Exactly solvable pieces for the mixed-spin (1, 1/2) Heisenberg model on a planar tiling (3³; 3⁴; 3⁶.6), J = (1, 1, 1, 1)

Spins 1 (A and C sites) and 1/2 (B sites) sit on an infinite planar tiling with the polygons (3³; 3⁴; 3⁶.6) around its vertices. Its 2D cell has eleven sites (A1 to A6, B1 to B3, C1, C2), and A4(0,1) is A4 shifted by (0,1) cells. Each cell's 30 bonds form four symmetry classes:
class 1, J₁ = 1: A1–A3, A1–A6, A2–A4, A2–A5, A3–A6, A4–A5 (making triangles)
class 2, J₂ = 1: A1–A2, A1–A4(0,1), A2–A6(−1,0), A3–A4(1,0), A3–A5, A5–A6(0,−1) (making hexagons)
class 3, J₃ = 1: A1–C2, A2–C1, A3–C2, A4–C1, A5–C1, A6–C2 (making three-arm stars)
class 4, J₄ = 1: A1–B1, A1–B3(0,1), A2–B1, A2–B2, A3–B1, A3–B2(1,0), A4–B2, A4–B3, A5–B1, A5–B3, A6–B2(1,0), A6–B3(0,1) (making a connected net)
H = Σ J Sᵢ·Sⱼ counts each bond once, with ħ = 1. Bound the ground-state energy per site, e.

Decimal bounds are rounded outwards (lower ones down, upper ones up). Gaps and percentages come from the printed numbers.

Let cₖ be the mean of ⟨S·S⟩ over class k. The classes have 6/11, 6/11, 6/11 and 12/11 bonds per site, so e = (6/11)c₁ + (6/11)c₂ + (6/11)c₃ + (12/11)c₄. An operator inequality on a small piece, averaged over its symmetry copies, constrains c₁, c₂, c₃ and c₄ in any state. Minimizing e under such constraints gives a lower bound. A piece's sites are numbered as listed, and a sum of spins shares its letter with its quantum number.

Single bonds allow −2 ≤ c₁, c₂, c₃ ≤ 1 for spins 1 and 1 and −1 ≤ c₄ ≤ 1/2 for spins 1/2 and 1, so e ≥ −48/11, with the optimum c = (−2, −2, −2, −1).

Stars.
(a) On the three-arm star {C1, A2, A4, A5}, K = S₂+S₃+S₄ and T = S₁+K give S₁·K = (1/2)T(T+1) − (1/2)K(K+1) − 1, with minimum −4 at (K, T) = (3, 2) (next −3 at (2, 1), then −2 at (1, 0)). Its three bonds of class 3 give 3c₃ ≥ −4, which the last optimum's −6 violates.
(b) On the four-arm star {B1, A1, A2, A3, A5}, K = S₂+S₃+S₄+S₅ and T = S₁+K give S₁·K = (1/2)T(T+1) − (1/2)K(K+1) − 3/8, with minimum −5/2 at (K, T) = (4, 7/2) (next −2 at (3, 5/2), then −3/2 at (2, 3/2)). Its four bonds of class 4 give 4c₄ ≥ −5/2, which the last optimum's −4 violates.
(c) On the seven-arm star {A1, B1, B3(0,1), A2, A3, A6, C2, A4(0,1)}, K = S₂+…+S₈ and T = S₁+K give S₁·K = (1/2)T(T+1) − (1/2)K(K+1) − 1, with minimum −7 at (K, T) = (6, 5) (next −6 at (5, 4), then −5 at (4, 3)). Its bonds 1–5, 1–6 (class 1), 1–4, 1–8 (class 2), 1–7 (class 3) and 1–2, 1–3 (class 4) give 2c₁ + 2c₂ + c₃ + 2c₄ ≥ −7, which the last optimum's −12 violates.
By (a), (b) and (c), e = (1/11)(3c₃) + (3/22)(4c₄) + (3/11)(2c₁ + 2c₂ + c₃ + 2c₄) ≥ −4/11 − 15/44 − 21/11 = −115/44, now at c = (−1, −29/24, −4/3, −5/8).

Simplices.
(d) On the triangle {B1, A1, A2}, T = S₁+S₂+S₃ gives S₁·S₂ + S₁·S₃ + S₂·S₃ = (1/2)T(T+1) − 19/8, with minimum −2 at T = 1/2 (next −1/2 at 3/2, then 2 at 5/2). Its bonds 2–3 (class 2) and 1–2, 1–3 (class 4) give c₂ + 2c₄ ≥ −2, which the last optimum's −59/24 violates.
(e) On the tetrahedron {A1, A3, A6, C2}, T = S₁+S₂+S₃+S₄ gives S₁·S₂ + S₁·S₃ + S₁·S₄ + S₂·S₃ + S₂·S₄ + S₃·S₄ = (1/2)T(T+1) − 4, with minimum −4 at T = 0 (next −3 at 1, then −1 at 2). Its bonds 1–2, 1–3, 2–3 (class 1) and 1–4, 2–4, 3–4 (class 3) give 3c₁ + 3c₃ ≥ −4, which the last optimum's −7 violates.
By (d) and (e), e = (6/11)(c₂ + 2c₄) + (2/11)(3c₁ + 3c₃) ≥ −12/11 − 8/11 = −20/11, now at c = (−3/4, −3/4, −7/12, −5/8).

Complete multipartite pieces gain nothing, as c = (−3/4, −3/4, −7/12, −5/8) still satisfies all 9 inequalities kept for these pieces, which aren't listed here.

Pieces with weighted inner bonds.
(f) On the bow tie {A1, B1, A2, B3(0,1), A4(0,1)}, K = S₂+S₃, L = S₄+S₅, M = K+L and T = S₁+M give 3S₁·M + 2S₄·S₅ + 2S₂·S₃ = (3/2)T(T+1) − (3/2)M(M+1) + L(L+1) + K(K+1) − 17/2, with minimum −10 at (K, L, M, T) = (1/2, 1/2, 1, 0), (1/2, 3/2, 2, 1) and (3/2, 3/2, 3, 2) (next −7), up to swapping like groups of sites. Its bonds 1–3, 1–5 (class 2) and 1–2, 1–4, 2–3, 4–5 (class 4), counted with their weights, give 6c₂ + 10c₄ ≥ −10, which the last optimum's −43/4 violates.
(g) On the square pyramid {B1, A1, A5, A2, A3}, K = S₂+S₃, L = S₄+S₅, M = K+L and T = S₁+M give 4S₁·M + K·L = 2T(T+1) − (3/2)M(M+1) − (1/2)L(L+1) − (1/2)K(K+1) − 3/2, with minimum −9 at (K, L, M, T) = (2, 2, 1, 1/2) and (2, 2, 2, 3/2) (next −8 at (2, 2, 3, 5/2)). Its bonds 2–5, 3–4 (class 1), 2–4, 3–5 (class 2) and 1–2, 1–3, 1–4, 1–5 (class 4), counted with their weights, give 2c₁ + 2c₂ + 16c₄ ≥ −9, which the last optimum's −13 violates.
(h) On the 5-site piece {A1, A3, B1, A6, C2}, K = S₄+S₅, L = S₃+K and T = S₁+S₂+L give 4(S₁·S₂ + S₁·L + S₂·L) + 5S₄·S₅ = 2T(T+1) − 2L(L+1) + (5/2)K(K+1) − 18, with minimum −19 at (K, L, T) = (1, 3/2, 1/2) and (2, 5/2, 1/2) (next −18 at (0, 1/2, 1/2)). Its bonds 1–2, 1–4, 2–4 (class 1), 1–5, 2–5, 4–5 (class 3) and 1–3, 2–3 (class 4), counted with their weights, give 12c₁ + 13c₃ + 8c₄ ≥ −19, which the last optimum's −259/12 violates.
(i) On the 6-site piece {A1, A2, A4(0,1), A3, A6, C2}, K = S₄+S₅+S₆, L = S₂+S₃+K and T = S₁+L give S₁·L + S₄·S₅ + S₄·S₆ + S₅·S₆ = (1/2)T(T+1) − (1/2)L(L+1) + (1/2)K(K+1) − 4, with minimum −6 at (K, L, T) = (0, 2, 1) and (1, 3, 2) (next −5). Its bonds 1–4, 1–5, 4–5 (class 1), 1–2, 1–3 (class 2) and 1–6, 4–6, 5–6 (class 3) give 3c₁ + 2c₂ + 3c₃ ≥ −6, which the last optimum's −11/2 satisfies.
By (f), (g), (h) and (i), e = (186/2849)(6c₂ + 10c₄) + (39/2849)(2c₁ + 2c₂ + 16c₄) + (78/2849)(12c₁ + 13c₃ + 8c₄) + (180/2849)(3c₁ + 2c₂ + 3c₃) ≥ −1860/2849 − 351/2849 − 1482/2849 − 1080/2849 = −129/77, now at c = (−4/7, −15/14, −5/7, −5/14).

Trial states give upper bounds.
Point the spins in a plane, with A1 at 0°, A2 at 205°, A3 at 200°, A4 at 5°, A5 at 355°, A6 at 350°, B1 at 100°, B2 at 105°, B3 at 255°, C1 at 160°, C2 at 155°, and turn them by 350° and 205° per cell along the two axes. Then c₁ = (1/3)cos 10° + (1/3)cos 150° + (1/3)cos 160°, c₂ = (1/3)cos 150° + (2/3)cos 155°, c₃ = (1/3)cos 45° + (1/3)cos 155° + (1/3)cos 165° and c₄ = (1/4)cos 100° + (1/6)cos 105° + (1/12)cos 110°, so e ≤ −0.9736.
Put A2, A3, C1 and C2 down and A1, A4, A5, A6, B1, B2 and B3 up, reversing with each step along the second axis. Then 4 of 6, 6 of 6, 4 of 6 and 6 of 12 bonds are antiparallel, so c = (−1/3, −1, −1/3, 0) and e ≤ −10/11 < −0.9090.
On each antiparallel bond, with i up and j down, now apply exp(−2iθ SˣᵢSʸⱼ), and write s = sin θ, u = cos θ. These gates commute, and a partner of spin S shortens a site's mean spin by u^(2S). Summing 2S over a site's partners gives m = 9 (A1, A6), 10 (A2, A3), 8 (A4, A5) and 4 (B1, B2, B3, C1, C2). With g = uᵐ⁻¹, a gated bond's ⟨S·S⟩ is multiplied by gᵢgⱼ + s(gᵢ + gⱼ), and any other's by u^(2S) for each partner that its ends don't share:
  c₁ = (1/3)u⁸ − (1/3)u¹⁶ − (1/3)u¹⁷ − (1/3)su⁷ − (1/3)su⁸ − (2/3)su⁹
  c₂ = −(1/3)u¹⁵ − (1/3)u¹⁶ − (1/3)u¹⁷ − (2/3)su⁷ − (2/3)su⁸ − (2/3)su⁹
  c₃ = (1/3)u⁶ − (1/3)u¹⁰ − (1/3)u¹¹ − (2/3)su³ − (1/3)su⁷ − (1/3)su⁸
  c₄ = (1/12)u⁴ + (1/12)u⁵ + (1/12)u⁸ − (1/12)u¹¹ − (1/6)u¹² − (1/4)su³ − (1/12)su⁸ − (1/6)su⁹
At s = 0.16, c ≈ (−0.4295, −1.1012, −0.4728, −0.0568) and e ≤ −1.1547.
Or isolate the square {A1, A5, A2, A3} and the two-arm stars {A4, B2, C1} and {A6, B3(0,1), C2}, repeated in every cell, and leave the other spin unpolarized. Rotation-averaged ground states make all other bonds vanish. On {A1, A5, A2, A3}, K = S₁+S₂, L = S₃+S₄ and T = K+L give K·L = (1/2)T(T+1) − (1/2)L(L+1) − (1/2)K(K+1), with minimum −6 at (K, L, T) = (2, 2, 0). On {A4, B2, C1}, K = S₂+S₃ and T = S₁+K give S₁·K = (1/2)T(T+1) − (1/2)K(K+1) − 1, with minimum −5/2 at (K, T) = (3/2, 1/2). So e ≤ (−6 − 2 × 5/2)/11 = −1.

Each row keeps the pieces above it, except in the last column. Gaps run from the exact fractions above to the −1.1547 of the gated state, relative to its magnitude.
pieces added | inequalities kept for these pieces (the strongest for each left side) | e ≥ | gap | e ≥ from these and single bonds
single bonds | 8 | −4.3637 | 278% | −4.3637
stars | 37 | −2.6137 | 126% | −2.6137
simplices | 5 | −1.8182 | 57% | −1.8182
complete multipartite pieces | 9 | −1.8182 | 57% | −2.3182
pieces with weighted inner bonds | 271 | −1.6754 | 45% | −1.6754
The last column also rests on:
  c₁ + 2c₃ + 2c₄ ≥ −7/2, from equal weights on the braced square {A1, A3, B1, C2}
  2c₁ + 2c₂ + 4c₄ ≥ −6, from equal weights on the square pyramid {B1, A1, A5, A2, A3}
  for complete multipartite pieces, e = (3/11)c₂ + (3/11)(c₁ + 2c₃ + 2c₄) + (3/22)(2c₁ + 2c₂ + 4c₄) ≥ −6/11 − 21/22 − 9/11 = −51/22
Of the inequalities kept in all rows together, 311 aren't printed above, as no bound in the table needs them.

So −1.6754 ≤ e ≤ −1.1547. The gated state leaves slack 2.8248 in (f), 5.0298 in (g), 7.2452 in (h) and 1.0907 in (i). Multiplied by 186/2849, 39/2849, 78/2849 and 180/2849, that is 35%, 13%, 38% and 13% of the gap of 0.5207 (99% in all, owing to rounding). With e ≤ −1.1547, single bonds and the lettered inequalities force c₂ ≤ 0.182; c₃ ≥ −1.334; −0.620 ≤ c₄ ≤ 0.275.

Varying J₃ alone also uses:
  3c₁ + 6c₃ ≥ −6, from weights 2 (1–2, 1–3, 1–4) and 1 (2–3, 2–4, 3–4) on the tetrahedron {C1, A2, A4, A5}
  2c₂ + 8c₄ ≥ −5, from weights 2 (1–2, 1–3, 1–4, 1–5) and 1 (2–3, 4–5) on the bow tie {B1, A1, A2, A3, A5}
  5c₁ + 4c₂ + 4c₃ ≥ −10, from weights 2 (1–2, 1–3, 1–4, 1–5, 1–6) and 1 (4–5, 4–6, 5–6) on the 6-site piece {A1, A2, A4(0,1), A3, A6, C2}
  15c₁ + 12c₂ + 20c₄ ≥ −29, from weights 6 (1–2, 1–3, 1–4, 1–5, 1–6, 1–7), 4 (4–5, 6–7) and 3 (2–3) on the three-triangle windmill {A1, A3, A6, B1, A2, B3(0,1), A4(0,1)}
The bound is then a broken line:
J₃ | optimal c | e ≥
0 to 72/115 | (−3/5, −41/38, −51/76, −67/190) | −1359/1045 − (153/418)J₃
72/115 to 2 | (−4/7, −15/14, −5/7, −5/14) | −9/7 − (30/77)J₃